Sums of squares for the gap of a qutrit chain with a matrix-product ground state

On an infinite chain with the states |0⟩, |1⟩, |2⟩, Ω has amplitudes ⋯A(s₁)A(s₂)⋯, where
A(0) = [[0,0,0], [1,0,1], [0,1,0]]
A(1) = [[1,0,−1], [0,0,0], [0,0,0]]
A(2) = [[0,0,0], [0,0,0], [0,0,1]]
In H = Σhᵢ, each h = 3P₁ + P₂ + P₃ + P₄ + 3P₅ + 2P₆ acts on 3 adjacent sites. The P's project on the spans of these orthogonal vectors (squared norms in brackets):
P₁: φ₁ = |021⟩ (1); φ₂ = |101⟩ (1); φ₃ = |102⟩ (1); φ₄ = |121⟩ (1); φ₅ = |201⟩ (1); φ₆ = |202⟩ (1); φ₇ = |210⟩ (1); φ₈ = |211⟩ (1); φ₉ = |212⟩ (1); φ₁₀ = |221⟩ (1)
P₂: φ₁₁ = |012⟩ + |022⟩ (2); φ₁₂ = |000⟩ − |011⟩ + |012⟩ − |022⟩ − |220⟩ (5)
P₃: φ₁₃ = |002⟩ − |222⟩ (2); φ₁₄ = |001⟩ + |002⟩ − |200⟩ + |222⟩ (4)
P₄: φ₁₅ = |010⟩ + |020⟩ (2)
P₅: φ₁₆ = |112⟩ − |122⟩ (2); φ₁₇ = |100⟩ + |111⟩ − |112⟩ − |122⟩ (4)
P₆: φ₁₈ = |110⟩ − |120⟩ (2)
Bound the bulk gap Δ.

All bounds are rounded outwards (lower ones down, upper ones up). The percentage width comes from the printed bounds, as does the percentage after “at least”, which is rounded down.

The entries of A(s₁)A(s₂)A(s₃) give the 3-site states that occur in Ω:
(1,1): −|100⟩ + |111⟩
(1,2): −|110⟩ − |120⟩
(1,3): −|100⟩ − |111⟩ − |112⟩ − |122⟩
(2,1): |000⟩ + |011⟩
(2,2): −|010⟩ + |020⟩
(2,3): |000⟩ − |011⟩ − |012⟩ + |022⟩
(3,1): |001⟩ + |200⟩
(3,2): |000⟩ + |220⟩
(3,3): −|001⟩ + |002⟩ + |200⟩ + |222⟩
They span 9 of 27 dimensions. Products of length 3 span all 3×3 matrices and 4 sites have exactly 9 zero-energy states. So on any longer stretch those differ only by their end indices, and Ω is the infinite chain's only one.

The transfer map E(X) = ΣA(s)XA(s)ᵀ is [[1,−1,0,−1,1], [0,0,0,0,0], [1,1,0,1,1], [0,0,0,0,0], [0,0,1,0,1]] on X₁₁,X₁₃,X₂₂,X₃₁,X₃₃ and [[0,0,0,0], [0,0,0,0], [1,0,0,1], [0,1,1,0]] on X₁₂,X₂₁,X₂₃,X₃₂. From (x + 1)x⁶(x − 1)(x − 2) = 0 its top eigenvalue is λ = 2, with left eigenvector L = diag(1, 1, 2) and right R = diag(1, 1, 1). The next in modulus is 1, so the correlation length is 1.44.

Upper bound. Superpose, with phases zˣ = e^(ikx), the states in which site x has B in place of A, where B(0) = 4e₂₂, B(1) = 0, B(2) = e₃₂ in matrix units eᵢⱼ. A term of H feels only the copies with B under it, and each φ with N ≠ 0 contributes:
φ | N = ⟨φ|BAA + zABA + z²AAB⟩ | weight × tr(N†LNR)/‖φ‖²
φ₅ | e₃₁ − e₃₃ | 12
φ₆ | e₃₃ | 6
φ₁₂ | (4+2z²)e₂₂ + 3ze₃₁ + 3ze₃₃ | 56/5 + (16/5) cos 2k
φ₁₃ | 4e₂₃ | 8
φ₁₄ | 4e₂₁ + (−1−2z²)e₃₂ | 13/2 + 2 cos 2k
φ₁₅ | ze₂₁ + ze₂₃ | 1
φ₁₇ | −2z²e₁₂ | 3
φ₁₈ | ze₁₁ + ze₁₃ | 2
The sum 497/10 + (26/5) cos 2k, over λ³tr(LR) = 32, is the energy per site: 549/320 at k = 0. Copies 0,1,2,3 sites apart overlap by 9/4, 0, 3/4, 0, and the Fourier sum of all overlaps is the squared norm per site, 17/4. So Δ ≤ 0.404. The single mode Σₓe^(ikx)(Oₓ − ⟨O⟩)Ω with O = |0⟩⟨0| and k = 2π/3 gives 53/80. Optimizing B on 1, 2, 3, 4 sites (18, 54, 162, 486 parameters, 2 s) gives Δ ≤ 0.388, 0.359, 0.350, 0.347 at k = 0.

Lower bounds. Let εₘ be the least nonzero level of m consecutive terms with open ends. Terms more than 2 apart commute, so their products are ≥ 0, and ‖h‖ ≤ 3. Squaring the block and adding its translates, as Knabe did, then gives Δ ≥ (mεₘ − 2² × 3)/(m − 2), which no length below makes positive. More flexibly, a semidefinite program makes Σᵢⱼhᵢhⱼ/(m − |i − j|) − γΣhᵢ/m + Y⊗1 − 1⊗Y ≥ 0 on the block, where Y acts on the excited states of m − 1 terms, within each class of strings that they connect. Over all translates Y cancels and only distant products are missing, so H² ≥ γH and Δ ≥ γ.
m | largest matrix | εₘ ≥ | unknowns in Y | γ | seconds
3 | 37 | 0.2311 | 233 | 0.0509 | 0.3
4 | 103 | 0.2592 | 2149 | 0.295 | 6
5 | 287 | 0.2583 | – | not run | 0.3

What mattered at m = 3. Each version of that inequality is limited by a worst block state (uncertified), whose products at distance 0, 1, … add up to about the best γ, in units of its energy. With Y = 0 it has 43, 20, 37% of its energy on successive terms, whereas Y forces equal shares.
version | % of its energy in the leading parts of h | products by distance | γ
Y = 0 | P₁: 37, P₅: 33, P₂: 13, P₃: 9, the rest: 8 | 2.487, −0.293, −4.774 | none
full | P₃: 36, P₂: 29, P₁: 18, P₄: 6, the rest: 11 | 1.5288, −0.4039, −1.0740 | 0.0509
The best trial state puts 20, 33, 35, 3, 4, 5% of its energy in P₁, P₂, P₃, P₄, P₅, P₆.

So 0.295 ≤ Δ ≤ 0.347, a width of 15% of the upper bound. The level ε₅ ≤ 0.2584, with 8, 12, 13, 29, 38% of its energy on successive terms, lies at least 12% below Δ: the ends put it inside the bulk gap. A ring of 9 sites has gap 0.345 (uncertified).